Raising a lower bound a few operators at a time: 6 electrons in 4 orbitals of VCl₄⁺ with its V–Cl5 bond stretched to 3.45 Å, with one electron removed

VCl₄⁺, tetrahedral at the metal, with its V–Cl5 bond stretched from 2.17 to 3.45 Å. Bond lengths in Å: V–Cl3 2.17. We keep 6 electrons in 4 localized RHF/def2-SVP orbitals, and freeze the other 84. Filled in the mean field: 1 = σ(V–Cl3), 2 = pz(Cl5), 3 = p(Cl3). Empty: 4 = σ*(V–Cl5).

Let a_p and b_p remove an up and a down electron from orbital p, and E_pq = a_p†a_q + b_p†b_q. Then H = Σ h_pq E_pq + ½ Σ (pq|rs) (E_pq E_rs − δ_qr E_ps) is defined by these rounded integrals, with h_pq = h_qp and (pq|rs) = (qp|rs) = (rs|pq). Any others are set to zero. That can drop small repulsion integrals, apart from their mean field, which we add to h. With that and the rounding, this H is only a model of the active space. Energies are in millihartree.
h11 = −2503, h22 = −1829, h33 = −2216, h44 = −1845, h13 = −21, h14 = −42, h34 = 52
(11|11) = 544, (11|22) = 134, (11|33) = 434, (11|44) = 188, (22|22) = 549, (22|33) = 125, (22|44) = 378, (33|33) = 478, (33|44) = 168, (44|44) = 356
(13|13) = 42, (14|14) = 12, (24|24) = 21, (34|34) = 18
(11|13) = 13, (11|14) = 44, (11|34) = −45, (22|13) = −13, (22|14) = −40, (22|34) = 47, (33|13) = 11, (33|14) = 39, (33|34) = −57, (44|13) = −6, (44|14) = −28, (44|34) = 34
(12|24) = −3, (13|14) = −3, (13|34) = 3, (14|34) = −13, (23|24) = 4

Here we take one electron away, and keep the same orbitals and geometry.

E₀ is the lowest energy of this finite-basis H for N↑ = 3 up and N↓ = 2 down electrons. Write u_p = a_p†a_p and d_p = b_p†b_p for the occupations. ⟨H⟩ is linear in the moments, the expectation values of normal-ordered products, which make up the reduced density matrices (RDMs). As H is real, we can take the state to be real, so that a product and its adjoint have the same moment. Minimizing ⟨H⟩ over all values of the moments that meet a chosen set of necessary conditions is a semidefinite program, and gives a lower bound (the variational 2-RDM method, or bootstrap).

The N-representability conditions that we impose are:
- Sum rules: ⟨(N↑ − 3)X⟩ = ⟨(N↓ − 2)X⟩ = 0, where X is 1, a_p†a_q or b_p†b_q.
- Products of occupations have the moments of some probability distribution over determinants. Any other moment has the box bounds ±0.5.
- The square O†O has ⟨O†O⟩ ≥ 0 for every real combination O of the operators in a chosen basis, so that their moment matrix ⟨A†B⟩ is positive semidefinite. It has a block for each way of changing N↑ and N↓: a†a (with b†b and 1), a†b, b†a, aa, ba, bb, a†a†, a†b†, b†b†, a, b, a† and b†. Complete blocks give the P (pair), Q (hole pair) and G (particle–hole) conditions.

This H is small enough to diagonalize, so we do that first. To make a trial state, we take the main kets of the exact lowest state, and optimize and round their amplitudes. This trial state, which we don't normalize, gives an upper bound. In its kets, pq creates the singlet pair a_p†b_q† + a_q†b_p†, pp creates a_p†b_p†, and a lone p creates a_p†.
ψ = 100|11 23 4⟩ + 48|11 24 3⟩ − 43|11 33 2⟩ + 21|11 44 2⟩ − 8|12 33 4⟩ + 8|13 44 2⟩ + 3|12 44 3⟩ − 3|24 33 1⟩
Its energy is U ≈ −8268.390. The orbitals hold 1.99, 1.00, 1.09 and 0.93 electrons, each rounded separately. By the gap we mean U minus the lower bound, and by a gain or loss a rise or fall of the lower bound. We also solve with complete blocks beforehand, and use that bound and E₀ to judge our progress and decide when to stop.

We start from an empty basis, and add 34 operators by a quick search that, after each solve, takes the candidate with the highest estimated gain per operator. That gives this basis:
Block a†a: u1, a1†a3, a1†a4, u2, u3, a3†a4, a4†a1, a4†a3, u4, b1†b4, d2, b3†b4, b4†b3, d4
Block b†a: b1†a3, b1†a4, b3†a1, b3†a4
Block ba: b1a2, b3a2, b4a2, b2a4
Block a†a†: a1†a2†, a2†a3†, a2†a4†
Block a†b†: all but a1†b2†, a2†b1†, a2†b3†, a2†b4†, a3†b2†, a3†b3† and a4†b2†
The bound is then −8314.3.

At each step we look for single operators or small groups that would rule out the current minimizer, and shortlist them, mainly by cheap estimates that use ψ. We try each candidate by solving again, and keep the one that raises the bound most per operator. Those that we show or work through are picked afterwards: the winner, and a sample that favours large gains and violations. Choices are made before rounding, and ties or very near ties are broken arbitrarily. Gains, losses and computed bounds follow from the rounded gaps, so a very small gain or loss shows as zero. Moments, matrix entries, weights and other diagnostics are each rounded from unrounded values, so they can disagree in the last digits, or show as zero when small. Numbers are computed in floating point unless they are called proved. Proved bounds are rounded outwards, and the windows between them come from the printed numbers. By the minimizer we mean the optimal moments, taken near their analytic centre if they aren't unique.

The dual solution is a certificate: it writes ⟨H⟩ as the bound plus nonnegative terms, such as weighted squares. A term's slack is its value in ψ, so the slacks add up to the gap and show where the bound, or ψ, falls short. In a tight certificate, an operator's square can therefore have a large weight only if the operator nearly annihilates ψ. A certificate's split into squares isn't unique, so squares that we quote in different places can come from different splits. In tables, O combines the new operators, and perhaps some already in the basis, so that its square has a negative average at the minimizer.

Step 1. The gap is 45.9. We try 20 candidates, and show 9.
Terms with most slack, taking at most one from each block: 33(0.5 − ⟨u2b1†b3⟩) has 16; the square of b3a2 − 0.78 b1a2 + 0.11 b4a2 + 0.09 b2a4 with weight 9.2 has 10; the square of b1†a3 − 0.31 b3†a1 − 0.17 b1†a4 − 0.03 b3†a4 with weight 134 has 4.5.
The off-diagonal moments that lower the minimizer's energy most, relative to ψ, are ⟨a1†b1†b3a3⟩ = −0.19 (0.00 in ψ; coefficient 84 in ⟨H⟩, counting every term with this moment), ⟨a3†a4⟩ = 0.04 (0.19 in ψ; coefficient 104 in ⟨H⟩), ⟨u2a3†a4⟩ = 0.04 (0.19 in ψ; coefficient 86 in ⟨H⟩) and ⟨u2b1†b3⟩ = 0.5 (0.02 in ψ; coefficient −26 in ⟨H⟩).
add | O | ⟨O†O⟩ | in ψ | gain
d1 | d4 − 0.9 u3 + 0.9 d1 − 0.8 u2 + 0.5 b3†b4 + 0.3 a4†a3 | −0.027 | 0.030 | 2.3
b1†b3 | b1†b3 − 0.6 u2 + 0.5 u3 | −0.83 | 0.27 | 21.8
b3†b1 | b3†b1 − 0.9 u2 + 0.8 u3 | −0.59 | 0.91 | 28.5
d3 | d4 + 0.8 a3†a4 − 0.8 d3 − 0.7 u3 + 0.6 u4 + 0.5 a4†a3 | −0.062 | 0.032 | 2.3
b1†a2, b3†a2 | b1†a2 + 0.8 b3†a2 | −0.60 | 0.077 | 14.9
b3†a3 | b1†a3 − 0.6 b3†a3 | −0.26 | 0.13 | 4.8
b4†a3 | b1†a3 − 0.3 b3†a1 + 0.3 b4†a3 | −0.053 | 0.052 | 4.3
b2a3 | b4a2 + b2a3 | −0.36 | 0.19 | 3.7
a3†b3† | a3†b1† + a3†b3† | −1.1 | 0.01 | 37.0
We keep a3†b3†, which puts a pair into p(Cl3). To see why a3†b3† and a3†b4† go together, note that a3†b3†|11 44 2⟩ = a3†b4†|11 23 4⟩. These kets have amplitudes 21 and 100 in ψ, so they cancel in a3†b3† − 0.21 a3†b4†. Its square averages to 0 in ψ, against 0.025 for a3†b3† alone. The new certificate has a3†b3† in the square of a3†b3† + 0.26 a1†b1† + 0.14 a3†b1† − 0.1 a3†b4† + …, with weight 162, and its cross terms with a3†b3† supply all of the coefficient 84 of ⟨a1†b1†b3a3⟩ in ⟨H⟩.

Step 2. The gap is 8.86. We try 17 candidates, and show 8.
Terms with most slack: 8.0(0.5 + ⟨a2†b4†b2a3⟩) has 3.5; 6.0(0.5 − ⟨a1†b2†b4a2⟩) has 2.9; the square of d2 − 0.89 b1†b4 + 0.78 d4 − 0.61 u3 + … with weight 138 has 0.9.
Off the diagonal, the energy is lowered most by ⟨b1†b4⟩ = 0.11 (0.05 in ψ; coefficient −84 in ⟨H⟩), ⟨a3†a4⟩ = 0.13 (0.19 in ψ; coefficient 104 in ⟨H⟩) and ⟨u2a3†a4⟩ = 0.13 (0.19 in ψ; coefficient 86 in ⟨H⟩).
The minimizer has ⟨a2†b4†b2a3⟩ = −0.5 (−0.06 in ψ; coefficient 8 in ⟨H⟩), ⟨u2d4⟩ = 0.24 and ⟨u3d2⟩ = 0.24. For O = b4a2 + b2a3,
⟨O†O⟩ = ⟨u2d4⟩ + ⟨u3d2⟩ + 2⟨a2†b4†b2a3⟩ = 0.24 + 0.24 − 1.00 = −0.52, against 0.19 in ψ.
Adding b2a3 would constrain ⟨a2†b4†b2a3⟩, whose box-bound term has slack 3.5. It gains 3.19.
Other candidates:
add | O | ⟨O†O⟩ | in ψ | gain
a1†a2, b4†b2 | a1†a2 − 0.8 b4†b2 | −0.64 | 0.081 | 2.79
b1†b3 | b1†b3 + 0.7 b1†b4 − 0.4 d2 − 0.1 u2 | −0.039 | 0.017 | 0.81
a1†b4, a2†b2 | a1†b4 + 0.8 a2†b2 | −0.65 | 0.078 | 2.88
a2†b2, a3†b4 | a3†b4 − 0.8 a2†b2 | −0.63 | 0.026 | 3.40
b4†a4 | b1†a4 + 0.2 b4†a4 | −0.0092 | 0.013 | 0.99
b2a1 | b2a1 − b4a2 | −0.52 | 0.29 | 2.39
b2a1, b2a3 | b4a2 − 0.7 b2a1 + 0.7 b2a3 | −0.93 | 0.20 | 5.92
We keep b2a3, which takes a pair from pz(Cl5) and p(Cl3).

Step 3. The gap is 5.67. We try 16 candidates, and show 6.
The minimizer has ⟨b1†b3⟩ = 0.103 (0.03 in ψ; coefficient −42 in ⟨H⟩), ⟨b1†b4⟩ = 0.116 (0.05 in ψ; coefficient −84 in ⟨H⟩), ⟨d1⟩ = 0.977, ⟨d3⟩ = 0.48, ⟨d4⟩ = 0.26 and ⟨b3†b4⟩ = 0.03. For O = b1† + 0.2 b3† + 0.2 b4†,
⟨O†O⟩ = [1 − ⟨d1⟩] + 0.04[1 − ⟨d3⟩] + 0.04[1 − ⟨d4⟩] − 0.4⟨b1†b3⟩ − 0.4⟨b1†b4⟩ − 0.08⟨b3†b4⟩ = 0.0230 + 0.0208 + 0.0296 − 0.0412 − 0.0464 − 0.0024 = −0.0166, against 0.020 in ψ.
Adding b1†, b3† and b4† gains 1.02.
Other candidates:
add | O | ⟨O†O⟩ | in ψ | gain
a1†a2, b4†b2 | a1†a2 − 0.8 b4†b2 | −0.61 | 0.081 | 2.79
a1†b4, a2†b2 | a1†b4 + 0.8 a2†b2 | −0.62 | 0.078 | 2.87
b2†a2 | b1†a3 − 0.3 b2†a2 | −0.085 | 0.063 | 0.07
b2a1 | b2a1 − b4a2 | −0.45 | 0.29 | 2.73
a1†b2†, a2†b4† | a1†b2† − 0.8 a2†b4† | −0.62 | 0.081 | 2.79
We keep b2a1, which takes a pair from σ(V–Cl3) and pz(Cl5). The new certificate has b2a1 in the square of b4a2 + 0.83 b2a4 + 0.38 b2a3 − 0.29 b2a1, with weight 10, and its cross terms with b2a1 supply all of the coefficient −6 of ⟨a1†b2†b4a2⟩ in ⟨H⟩.

If a square averages to −v at the minimizer, forcing it up to zero should raise the bound by about kv²/2, where k is its stiffness. A new operator often gains more than that, since it allows other squares too. One extra solve gives the stiffness of every square: 1/k = gᵀ(∇²Φ)⁻¹g, where g is the gradient of that average with respect to the independent moments, and Φ = −μ Σ log det is the interior-point solver's barrier, summed over the blocks and scalar inequalities, at the central path's point with μ = gap/200. These estimates can be a poor guide, so we leave them out at steps where box bounds account for much of the gap, and out of a step's table, or its set of worked examples, if that has an estimate far above the gap.

Step 4. The gap is 2.938. We try 15 candidates, and show 6.
Slack in each block or other part of the certificate, leaving out any that rounds to zero: determinants 0.17, a†a 1.56, b†a 0.23, ba 0.51, a†b† 0.47.
Terms with most slack: the square of b1†b4 − 0.88 d2 − 0.74 d4 + 0.55 u3 + … with weight 119 has 0.9; the square of a3†b1† + 0.48 a3†b3† − 0.41 a1†b1† − 0.38 a2†b2† + … with weight 66 has 0.5; the square of b2a4 + 0.89 b4a2 + 0.39 b3a2 − 0.29 b1a2 + … with weight 7.8 has 0.42.
The minimizer has ⟨a1†b2†b1a2⟩ = 0.17 (0.00 in ψ; coefficient 0 in ⟨H⟩), ⟨d1d2⟩ = 0.30 (0.15 in ψ), ⟨u2⟩ = 0.71 (0.84 in ψ), ⟨d2⟩ = 0.30 and ⟨u1u2⟩ = 0.71. For O = a1†a2 − b1†b2,
⟨O†O⟩ = [⟨u2⟩ − ⟨u1u2⟩] + [⟨d2⟩ − ⟨d1d2⟩] − 2⟨a1†b2†b1a2⟩ = 0.00 + 0.00 − 0.34 = −0.34, against 0.004 in ψ.
Adding a1†a2 and b1†b2 would give the enlarged matrix the lowest eigenvalue −0.17, whose eigenvector's square has stiffness 0.73, which suggests a gain of 0.011. They gain 0.000. The new minimizer satisfies this square mainly by moving ⟨a1†b2†b1a2⟩ from 0.17 to 0.
Other candidates:
add | lowest eigenvector of the enlarged matrix | eigenvalue −v | eigenvector's square in ψ | k | kv²/2 | gain
b4†b1 | 0.7 d4 − 0.4 u3 + 0.3 u4 − 0.1 b4†b1 + … | −0.013 | 0.0077 | 8000 | 0.68 | 2.068
b2†a2 | 0.9 b1†a3 − 0.3 b1†a4 − 0.3 b2†a2 + 0.07 b3†a1 + … | −0.059 | 0.064 | 3.5 | 0.006 | 0.046
b3†a3 | 0.8 b1†a3 − 0.5 b1†a4 + 0.2 b3†a3 − 0.09 b3†a4 + … | −0.0049 | 0.0027 | 18000 | 0.22 | 0.238
b4†a4 | b1†a4 + 0.2 b4†a4 + 0.2 b3†a4 + … | −0.018 | 0.011 | 4300 | 0.70 | 1.321
b2b1, b4b2 | b4b2 + 0.2 b2b1 | −0.012 | 0.0028 | 5200 | 0.37 | 0.505
We keep b4†b1, which moves an electron from σ(V–Cl3) to σ*(V–Cl5).

Step 5. The gap is 0.870. We try 15 candidates, and show 9.
Slack by part: determinants 0.11, a†a 0.10, b†a 0.21, ba 0.37, a†b† 0.08.
Terms with most slack: the square of b2a4 + 0.72 b4a2 + 0.35 b3a2 − 0.26 b1a2 + … with weight 6.9 has 0.28; the square of b1†a4 + 0.35 b1†a3 + 0.13 b3†a4 + … with weight 104 has 0.21.
(a) The minimizer has ⟨u4⟩ = 0.7290 (0.762 in ψ), ⟨u4d1⟩ = 0.7242, ⟨u4d3⟩ = 0.50, ⟨u4d4⟩ = 0.03, ⟨u4b1†b3⟩ = 0.033, ⟨u4b1†b4⟩ = 0.062 and ⟨u4b3†b4⟩ = −0.10. For O = b1†a4 + 0.1 b3†a4 + 0.1 b4†a4,
⟨O†O⟩ = [⟨u4⟩ − ⟨u4d1⟩] + 0.01[⟨u4⟩ − ⟨u4d3⟩] + 0.01[⟨u4⟩ − ⟨u4d4⟩] − 0.2⟨u4b1†b3⟩ − 0.2⟨u4b1†b4⟩ − 0.02⟨u4b3†b4⟩ = 0.0048 + 0.0023 + 0.0070 − 0.0066 − 0.0124 + 0.0020 = −0.0029, against 0.0013 in ψ.
Adding b4†a4 would give eigenvalue −0.0032 and stiffness 58000, so we expect 0.30. It gains 0.357.
(b) The minimizer has ⟨u4d2⟩ = 0.209 (0.16 in ψ), ⟨u2d4⟩ = 0.198 (0.16 in ψ), ⟨a2†b2†b4a4⟩ = −0.009 (0.000 in ψ; coefficient 42 in ⟨H⟩), ⟨d2⟩ = 0.209 and ⟨d4⟩ = 0.198. For O = a2†b4 − a4†b2,
⟨O†O⟩ = [⟨d4⟩ − ⟨u2d4⟩] + [⟨d2⟩ − ⟨u4d2⟩] + 2⟨a2†b2†b4a4⟩ = 0.0000 + 0.0000 − 0.0180 = −0.0180, against 0.0005 in ψ.
Adding a2†b4 and a4†b2 would give eigenvalue −0.0083 and stiffness 2500, so we expect 0.086. They gain 0.073.
(c) The minimizer has ⟨a1†b2†b1a2⟩ = 0.14 (0.00 in ψ; coefficient 0 in ⟨H⟩). For A = a1†a2 and B = b1†b2,
⟨A†A⟩ = ⟨u2⟩ − ⟨u1u2⟩ = 0.00
⟨A†B⟩ = ⟨a1†b2†b1a2⟩ = 0.14, ⟨B†B⟩ = ⟨d2⟩ − ⟨d1d2⟩ = 0
So O = A − B has ⟨O†O⟩ = −0.28, against 0.004 in ψ.
Adding a1†a2 and b1†b2 would give eigenvalue −0.14 and stiffness 0.25, so we expect 0.002. They gain 0.000. The new minimizer satisfies this square mainly by moving ⟨a1†b2†b1a2⟩ from 0.14 to 0.
Gains from other candidates: b1†b3 → 0.173; b2†a2 → 0.107; b3†a3 → 0.093; b2b1 and b3b2 → 0.376; b1†b4† and b3†b4† → 0.376; b1†, b3† and b4† → 0.271.
We keep b4†a4, which flips the spin in σ*(V–Cl5).

Step 6. The gap is 0.513. We try 15 candidates, and show 8.
Slack by part: determinants 0.01, a†a 0.04, b†a 0.04, ba 0.35, a†b† 0.07.
(a) The minimizer has ⟨a2†b1†b2a3⟩ = −0.17 (−0.02 in ψ; coefficient 0 in ⟨H⟩), ⟨u3d1⟩ = 0.443 (0.40 in ψ), ⟨u2⟩ = 0.82, ⟨u3⟩ = 0.445 and ⟨u2d2⟩ = 0. For O = b1†a3 − 0.2 b2†a2,
⟨O†O⟩ = [⟨u3⟩ − ⟨u3d1⟩] + 0.04[⟨u2⟩ − ⟨u2d2⟩] + 0.4⟨a2†b1†b2a3⟩ = 0.002 + 0.033 − 0.068 = −0.033, against 0.026 in ψ.
Adding b2†a2 would give eigenvalue −0.050 and stiffness 1.2, so we expect 0.002. It gains 0.132.
(b) The minimizer has ⟨a1†b2†b4a2⟩ = 0.063 (0.01 in ψ; coefficient −6 in ⟨H⟩), ⟨u2⟩ = 0.817 (0.843 in ψ), ⟨d2⟩ = 0.18, ⟨u1u2⟩ = 0.813, ⟨u2u4⟩ = 0.56, ⟨d2d4⟩ = 0, ⟨u2a1†a4⟩ = −0.002 and ⟨a2†b4†b2a4⟩ = −0.15. For O = a1†a2 − 0.5 b4†b2 − 0.3 a4†a2,
⟨O†O⟩ = [⟨u2⟩ − ⟨u1u2⟩] + 0.25[⟨d2⟩ − ⟨d2d4⟩] + 0.09[⟨u2⟩ − ⟨u2u4⟩] − ⟨a1†b2†b4a2⟩ + 0.6⟨u2a1†a4⟩ + 0.3⟨a2†b4†b2a4⟩ = 0.004 + 0.045 + 0.023 − 0.063 − 0.001 − 0.045 = −0.037, against 0.0040 in ψ.
Adding a1†a2, a4†a2 and b4†b2 would give eigenvalue −0.027 and stiffness 230, so we expect 0.084. They gain 0.100, though none of them helps alone.
(c) The minimizer has ⟨a2†b2†b4a3⟩ = 0.018 (0.000 in ψ; coefficient 8 in ⟨H⟩), ⟨u3d2⟩ = 0.182 (0.157 in ψ), ⟨u2d4⟩ = 0.182 (0.163 in ψ), ⟨d2⟩ = 0.182, ⟨d4⟩ = 0.182, ⟨u4d2⟩ = 0.18, ⟨d2a3†a4⟩ = 0 and ⟨a2†b2†b4a4⟩ = −0.008. For O = a2†b4 + 0.9 a3†b2 − 0.4 a4†b2,
⟨O†O⟩ = [⟨d4⟩ − ⟨u2d4⟩] + 0.81[⟨d2⟩ − ⟨u3d2⟩] + 0.16[⟨d2⟩ − ⟨u4d2⟩] − 1.8⟨a2†b2†b4a3⟩ + 0.8⟨a2†b2†b4a4⟩ + 0.72⟨d2a3†a4⟩ = 0.000 + 0.000 + 0.000 − 0.032 − 0.006 + 0.000 = −0.038, against 0.0005 in ψ.
Adding a2†b4, a3†b2 and a4†b2 would give eigenvalue −0.019 and stiffness 400, so we expect 0.072. They gain 0.061.
Gains from other candidates: a1†a2 and b1†b2 → 0.000; a1†b4 and a2†b2 → 0.110; a2†b4 and a3†b2 → 0.060; a2†b4 and a4†b2 → 0.060; b2a2, b3a4 and b4a4 → 0.048.
We keep b2†a2, which flips the spin in pz(Cl5). The new certificate has b2†a2 in the square of b1†a4 + 0.07 b3†a4 + 0.06 b4†a4 + 0.013 b2†a2 + …, with weight 121, and its cross terms with b2†a2 supply −3.1 of the coefficient −6 of ⟨a2†b1†b2a4⟩ in ⟨H⟩.

Step 7. The gap is 0.381. We try 15 candidates, and show 7.
Terms with most slack: the square of b4a2 + 0.92 b2a3 − 0.69 b2a1 + 0.48 b2a4 + … with weight 1.7 has 0.12; the square of a2†b2† + 0.93 a1†b1† − 0.36 a3†b3† − 0.28 a3†b1† + … with weight 54 has 0.08; the square of b1†a4 + 0.13 b1†a3 + 0.08 b3†a4 + 0.06 b4†a4 + … with weight 178 has 0.036.
The minimizer has ⟨a2†b3†b2a4⟩ = −0.177 (−0.13 in ψ; coefficient 8 in ⟨H⟩), ⟨d3⟩ = 0.651 (0.69 in ψ), ⟨d2⟩ = 0.18, ⟨u2d2⟩ = 0 and ⟨u4d3⟩ = 0.545. For O = a4†b3 − 0.8 a2†b2,
⟨O†O⟩ = [⟨d3⟩ − ⟨u4d3⟩] + 0.64[⟨d2⟩ − ⟨u2d2⟩] + 1.6⟨a2†b3†b2a4⟩ = 0.106 + 0.115 − 0.283 = −0.062, against 0.0027 in ψ.
Adding a2†b2 and a4†b3 would give eigenvalue −0.039 and stiffness 99, so we expect 0.075. They gain 0.072.
Other candidates:
add | eigenvector | −v | in ψ | k | kv²/2 | gain
a1†a2, b1†b2 | 0.7 b1†b2 − 0.7 a1†a2 | −0.18 | 0.002 | 2.5 | 0.041 | 0.038
a1†b1, a1†b3, a2†b2, a4†b3 | 0.6 a2†b2 + 0.6 a1†b1 − 0.4 a1†b3 − 0.4 a4†b3 | −0.18 | 0.013 | 7.7 | 0.12 | 0.171
a2†b4, a3†b2 | 0.7 a3†b2 + 0.7 a2†b4 | −0.018 | 0.0003 | 520 | 0.084 | 0.062
a2†b4, a4†b2 | 0.7 a4†b2 − 0.7 a2†b4 | −0.0078 | 0.00025 | 2700 | 0.082 | 0.062
b1†a1 | 0.9 b1†a1 + 0.2 b2†a2 − 0.2 b3†a4 − 0.2 b1†a3 + … | −0.040 | 0.045 | 12 | 0.010 | 0.031
a1†b2†, a2†b1†, a2†b3† | 0.7 a1†b2† − 0.7 a2†b1† + 0.2 a2†b3† | −0.20 | 0.006 | 3.6 | 0.072 | 0.111
We keep a1†b1, a1†b3, a2†b2 and a4†b3.

With 10 operators added, the bound is −8268.600 and the gap is 0.210. We stop here, because little is left to gain in this way.

To judge what completing one block would gain, we can add up kv²/2 over the negative eigenvectors that it would have at the last minimizer:
block | lowest eigenvalue | Σ kv²/2 | gain
a†a | −0.015 | 0.11 | 0.149
a†b | −0.021 | 0.19 | 0.096
b†a | −0.00048 | 0.035 | 0.022
aa | 0.17 | 0 | 0.000
ba | −0.013 | 0.055 | 0.061
bb | −0.0014 | 0.007 | 0.042
a†a† | 0 | 0 | 0.000
a†b† | −0.011 | 0.058 | 0.070
b†b† | −0.0014 | 0.007 | 0.042
Completing every block, which gives all of P, Q and G, would leave a gap of 0.056. Adding the T1 and T2 conditions as well, ⟨O†O + OO†⟩ ≥ 0 for every cubic O, would leave 0.056.

Call an orbital full if it holds over 1.5 electrons in ψ, empty if under 0.5, and otherwise half-full. This is what the bound loses when a whole class of operators is taken out of the basis, leaving aside the constant and any linear operators:
takes electrons from | puts them into | operators | loss
full | full | 2 | 2.214
half-full | full | 6 | 30.8
half-full | half-full | 14 | 252.2
full | half-full | 3 | 1.310
full, half-full | – | 2 | 3.05
half-full, half-full | – | 4 | 27.03
– | full, half-full | 5 | 77.2
– | half-full, half-full | 7 | 72.6
– | full, full | 1 | 12.56

The sum-of-squares certificate for the conditions that we chose, rounded to rational numbers and verified in exact arithmetic, proves E₀ ≥ −8268.601. These are some of its main squares:
weight | operator | slack
238 | d2 + 0.84 d4 − 0.66 u3 − 0.53 u1 + … | 0.030
178 | b1†a4 + 0.09 b1†a3 + 0.08 b3†a4 + 0.06 b4†a4 + … | 0.031
131 | a3†b3† − 0.16 a4†b3† − 0.13 a1†b4† − 0.13 a3†b4† + … | 0.001
101 | a1†a3 − 0.32 b1†b4 + 0.13 b3†b4 − 0.12 a1†a4 + … | 0.015
70 | a1†b4† + 0.56 a3†b1† + 0.12 a3†b4† + … | 0.001
22 | b2a4 + 0.98 b4a2 + 0.17 b2a3 − 0.14 b2a1 + … | 0.020
Note that d2|11 23 4⟩ = u3|11 23 4⟩ and d2|11 24 3⟩ = −u3|11 23 4⟩. In ψ, |11 23 4⟩ and |11 24 3⟩ have amplitudes 100 and 48, so they cancel in d2 − 0.52 u3. Its square averages to 0.10 in ψ, against 0.16 for d2 alone.
Since b1†a4 puts an electron into the nearly full σ(V–Cl3), it nearly annihilates ψ, and its square averages to only 0.0056 there.
Since a1†b4† puts an electron into the nearly full σ(V–Cl3), it nearly annihilates ψ, and its square averages to only 0.0037 there.

With the trial state, we have proved −8268.601 ≤ E₀ ≤ −8268.390, a window of 0.211. Our earlier diagonalization gave E₀ ≈ −8268.446, so the lower bound is off by 0.155 and the upper by 0.056.